Ground-state bootstrap of coupled anharmonic modes

On the whole of ℝ⁴, with ħ = 1, H = 0.5p_x² + 0.5p_y² + p_z² + 0.5p_w² + V and
  V = 0.25x⁴ + 0.5y² + y⁴ + 0.5z⁴ + 2w² + 0.25w⁴ + 0.5z²w² − 0.5zw³ + 0.1x²y − x²z.
Bound the ground energy E₀ on both sides.

Bounds, including derived ones, are rounded outwards (lower ones down, upper ones up). Widths and growth factors come from the printed numbers, and keep two significant digits.

The ground state is invariant under x → −x. The partial derivatives of V are
  V_x = x³ + 0.2xy − 2xz
  V_y = 4y³ + 0.1x² + y
  V_z = 2z³ + zw² − 0.5w³ − x²
  V_w = z²w − 1.5zw² + w³ + 4w
Stationarity, ⟨[H, O]⟩ = 0, gives
  O = xp_x: ⟨p_x²⟩ = ⟨x⁴⟩ + 0.2⟨x²y⟩ − 2⟨x²z⟩
  O = yp_y: ⟨p_y²⟩ = 4⟨y⁴⟩ + 0.1⟨x²y⟩ + ⟨y²⟩
  O = zp_z: ⟨p_z²⟩ = ⟨z⁴⟩ + 0.5⟨z²w²⟩ − 0.25⟨zw³⟩ − 0.5⟨x²z⟩
  O = wp_w: ⟨p_w²⟩ = ⟨z²w²⟩ − 1.5⟨zw³⟩ + ⟨w⁴⟩ + 4⟨w²⟩
  O = p_y: 4⟨y³⟩ + 0.1⟨x²⟩ + ⟨y⟩ = 0
  O = p_z: 2⟨z³⟩ + ⟨zw²⟩ − 0.5⟨w³⟩ − ⟨x²⟩ = 0
So E₀ = ⟨ε⟩, with ε = 0.75x⁴ + 3y⁴ + 1.5z⁴ + 1.5z²w² − 1.5zw³ + 0.75w⁴ + 0.25x²y − 2.5x²z + y² + 4w².

Every state has ⟨O†O⟩ ≥ 0, and the ground state also has ⟨O†[H, O]⟩ ≥ 0, as O cannot lower its energy. For O = ∂_x + W, with a polynomial W, these are ⟨P⟩ ≥ 0 and ⟨N⟩ ≥ 0, where
  P = xV_x + W² − W_x, N = ½V_xx − 2WV_x + 0.5W_x² + 0.5W_y² + W_z² + 0.5W_w², and likewise in the other variables, with their own ⟨p²⟩ from above as the first term of P.

From below:
  O = ∂_x + 0.67x + 0.02xy − 0.22xz − 0.01xw: P₁ = x⁴ + 0.0004x²y² − 0.0088x²yz − 0.0004x²yw + 0.0484x²z² + 0.0044x²zw + 0.0001x²w² + 0.2268x²y − 2.2948x²z − 0.0134x²w + 0.4489x² − 0.02y + 0.22z + 0.01w − 0.67
  O = ∂_y − 0.01 + 1.5y + 0.06x² − 0.05y² + 0.01z²: P₂ = 0.0036x⁴ − 0.006x²y² + 0.0012x²z² + 4.0025y⁴ − 0.001y²z² + 0.0001z⁴ + 0.28x²y − 0.15y³ + 0.03yz² − 0.0012x² + 3.251y² − 0.0002z² + 0.07y − 1.4999
  O = ∂_z + 0.04 + 0.8z − 0.03w − 0.47x² + 0.25z² + 0.05w²: P₃ = 0.2209x⁴ − 0.235x²z² − 0.047x²w² + 1.0625z⁴ + 0.525z²w² − 0.25zw³ + 0.0025w⁴ − 1.252x²z + 0.0282x²w + 0.4z³ − 0.015z²w + 0.08zw² − 0.003w³ − 0.0376x² + 0.66z² − 0.048zw + 0.0049w² − 0.436z − 0.0024w − 0.7984
  O = ∂_w − 0.01 − 0.03z + 2.1w − 0.01x² + 0.01z² + 0.05zw − 0.05w²: P₄ = 0.0001x⁴ − 0.0002x²z² − 0.001x²zw + 0.001x²w² + 0.0001z⁴ + 0.001z³w + 1.0015z²w² − 1.505zw³ + 1.0025w⁴ + 0.0006x²z − 0.042x²w − 0.0006z³ + 0.039z²w + 0.213zw² − 0.21w³ + 0.0002x² + 0.0007z² − 0.127zw + 8.411w² − 0.0494z + 0.058w − 2.0999
  ε − 0.5P₁ − 0.5P₂ − P₃ − 0.5P₄ = 0.02725x⁴ + 0.0028x²y² + 0.0044x²yz + 0.0002x²yw + 0.2103x²z² − 0.0017x²zw + 0.04645x²w² + 0.99875y⁴ + 0.0005y²z² + 0.4374z⁴ − 0.0005z³w + 0.47425z²w² − 0.4975zw³ + 0.24625w⁴ − 0.0034x²y − 0.1009x²z − 0.0005x²w + 0.075y³ − 0.015yz² − 0.3997z³ − 0.0045z²w − 0.1865zw² + 0.108w³ − 0.18635x² − 0.6255y² − 0.66025z² + 0.1115zw − 0.2104w² − 0.025y + 0.3507z − 0.0316w + 2.9333
This is 2.47 plus a sum of squares, whose exact Gram matrix has size 11.
Hence E₀ ≥ 2.47.

From above:
  O = ∂_x + 2.2x: N₅ = −4.4x⁴ − 0.88x²y + 8.8x²z + 1.5x² + 0.1y − z + 2.42
  O = ∂_y + 2.5y: N₆ = −20y⁴ − 0.5x²y + y² + 3.625
  O = ∂_z + 2z − 0.1w: N₇ = −8z⁴ + 0.4z³w − 4z²w² + 2.2zw³ − 0.1w⁴ + 4x²z − 0.2x²w + 3z² + 0.5w² + 4.005
  O = ∂_w − 0.1z + 2.4w: N₈ = 0.2z³w − 5.1z²w² + 7.4zw³ − 4.8w⁴ + 0.5z² − 0.7zw − 17.7w² + 4.89
  −ε − 0.19N₅ − 0.22N₆ − 0.23N₇ − 0.22N₈ − 0.01V_y − 0.05V_z − 0.01V_w = 0.086x⁴ + 1.4y⁴ + 0.34z⁴ − 0.136z³w + 0.542z²w² − 0.634zw³ + 0.329w⁴ + 0.0272x²y − 0.092x²z + 0.046x²w − 0.04y³ − 0.1z³ − 0.01z²w − 0.035zw² + 0.015w³ − 0.236x² − 1.22y² − 0.8z² + 0.154zw − 0.221w² − 0.029y + 0.19z − 0.04w − 3.25425
This is −4.3 plus a sum of squares, whose exact Gram matrix has size 9.
Hence E₀ ≤ 4.3.

Give weight 1 to x, y, z and w and weight 2 to each momentum. Both conditions, for all O up to a total weight, and stationarity, for products of two such O, form a semidefinite program in the moments. Its least and greatest ⟨H⟩ bound E₀, and its duals are checked exactly. The width between the bounds is relative to the zero-point energy, E₀ − min V ≈ 3.58.

constraints | free moments | lower | upper | width | seconds
⟨V⟩ with position moments only | 45 | −0.5193 | none | — | 0.05
weight 2, without ⟨O†[H, O]⟩ ≥ 0 | 39 | 2.51 | none | — | 0.09
weight 2 (19 operators) | 63 | 2.51 | 4.12 | 0.45 | 0.2
weight 3 (55 operators) | 235 | 3.049 | 3.18 | 0.037 | 7

Trial states give E₀ ≤ 3.113 (Hartree product) and E₀ ≤ 3.063 (20 oscillator states a variable).

With constraints left out at weight 3, each bound's distance from the opposite end of the best interval, [3.049, 3.063], grows by the factor in brackets:

restriction | lower | upper
no O above weight 2 mixes variables | 3.015 (×3.4) | 3.34 (×2.2)
⟨O†O⟩ only without momenta | 0.71 (×170) | 3.88 (×6.3)
⟨O†O⟩ only to weight 2 | 2.51 (×40) | 4.03 (×7.5)
no O of weight 3 acts on x | 2.90 (×12) | 3.50 (×3.4)
no O of weight 3 acts on w | 2.978 (×6.1) | 3.29 (×1.8)

The same constraints bound other means. The further columns are uncertified.

mean of | certified at weight 3 | a loose optimum at weight 2, without ⟨O†[H, O]⟩ ≥ 0 | Hartree product state
y | [−0.027, −0.008] | −0.018 | −0.014
z | [0.188, 0.283] | 0.23 | 0.20
w | [0.0100, 0.0170] | 0.014 | 0.013
x² | [0.54, 0.75] | 0.87 | 0.52
y² | [0.2502, 0.2599] | 0.33 | 0.26
z² | [0.477, 0.560] | 0.70 | 0.47
w² | [0.2213, 0.2235] | 0.23 | 0.22
x²y² | [0.136, 0.219] | 0.29 | 0.13
zw | [0.0142, 0.0209] | 0.013 | 0.0026

O = x − 0.03xy + 0.17xz + 0.02xw − 0.06x³ has zero mean, ⟨O[H, O]⟩ ≤ 0.4702 and ⟨O²⟩ ≥ 0.5166, so E₁ − E₀ ≤ 0.911 (diagonalization gives 0.795). The variance of y is at least 0.249, so the dipole sum rule makes its polarizability at least 4 × 0.249² ≥ 0.248. The harmonic approximation min V + ½Σω, with min V ≈ −0.519 and ω ≈ 1.15, 1.58, 2.24, 3.73, gives 3.831, which is provably too high.